Slowest relaxation of a stirred mixture of 4 species

N particles react by
2A ⇌ A + C, k = 1 forward, 1 back
2A ⇌ 2C, k = 1 forward, 1 back
A + B ⇌ C + D, k = 4 forward, 2 back
A + D ⇌ 2B, k = 1 forward, 2 back
2B ⇌ B + C, k = 1 forward, 1 back
B + D ⇌ 2C, k = 1 forward, 2 back
at rates k·nn′/N, or k·n(n − 1)/N for like reactants. Bound the master equation's least nonzero decay rate Δ, over all compositions, as N → ∞.

All bounds are rounded outwards (lower ones down, upper ones up). The percentage width comes from the printed bounds.

Write dp/dt = −Hp/N. Detailed balance holds at A:B:C:D = 1:1:1:2, so H is similar to a sum of positive terms hᵢⱼ, one for each pair of particles. Two particles: H = [[4,−1,0,−2], [−2,1,0,0], [0,0,1,−4], [−2,0,−1,6]] on AA,AC,BD,CC; H = [[4,−2], [−4,2]] on AB,CD; H = [[1,−4,0], [−1,6,−1], [0,−2,1]] on AD,BB,BC; and H = 0 on any other pair. So a pair term has norm at most 7.751.

Upper bounds. The fractions obey a′ = −3a² − 4ab + ac − ad + 2b² + 2c² + 2cd, b′ = −4ab + 2ad − 5b² + bc − bd + 2c² + 2cd, c′ = 3a² + 4ab − ac + b² − bc + 2bd − 6c² − 2cd, d′ = 4ab − ad + 2b² − bd + 2c² − 2cd. Near an equilibrium, linear observables are eigenfunctions up to an error of order 1/√N, so each nonzero eigenvalue x of the linearized dynamics is at least Δ. Among the species present, its matrix is minus the Jacobian. For absent species it is instead minus the rate matrix of one such particle in that background, which counts as lost when a reaction leaves two of them. For example, by composition A:B:C:D,
0:0:0:1 has [[1,0,0,0], [0,1,0,0], [0,0,2,0], [0,0,0,0]], x(x − 1)²(x − 2) = 0, so Δ ≤ 1.
1:1:1:2 has [[11,0,−9,−1], [0,15,−9,−3], [−9,−9,18,0], [−2,−6,0,4]]/5, x(25x³ − 240x² + 627x − 432) = 0, so Δ ≤ 1.097.

Lower bounds. H² sums products of pair terms that coincide (≥ 0), share one particle (T) or are disjoint (R ≥ 0). If T + tR ≥ κH for n particles and some fixed t, averaging over the n-subsets of N particles gives T + tR(n − 3)/(N − 3) ≥ κH(N − 2)/(n − 2). For large N the left side is at most H², so Δ ≥ κ/(n − 2).

Lower bounds on Δ as n grows. Knabe's version uses only the n-particle gap ε and the pair term's norm, and the other columns are κ/(n − 2):
n | largest matrix | gap ε of H ≥ | Knabe (ε − 7.751)/(n − 2) | t = 0 | t = 1 | t = 100 | seconds
3 | 19 | 0.2435 | none | fails (≈ −3.9) | fails (≈ −3.9) | fails (≈ −3.9) | 0.02
4 | 34 | 0.8917 | none | fails (≈ −2.0) | fails (≈ −1.5) | fails (≈ −0.22) | 0.02
5 | 55 | 1.728 | none | fails (≈ −1.2) | fails (≈ −0.67) | 0.481 | 0.03
7 | 119 | 3.512 | none | fails (≈ −0.55) | fails (≈ −0.071) | 0.796 | 0.05
10 | 285 | 6.192 | none | fails (≈ −0.21) | 0.247 | 0.958 | 0.3

So 0.958 ≤ Δ ≤ 1, a width of 4.2% of the upper bound. A worst state (uncertified) at n = 10, t = 100 has mean composition 7:8:3:82%, against 0:0:0:100% for the best equilibrium above.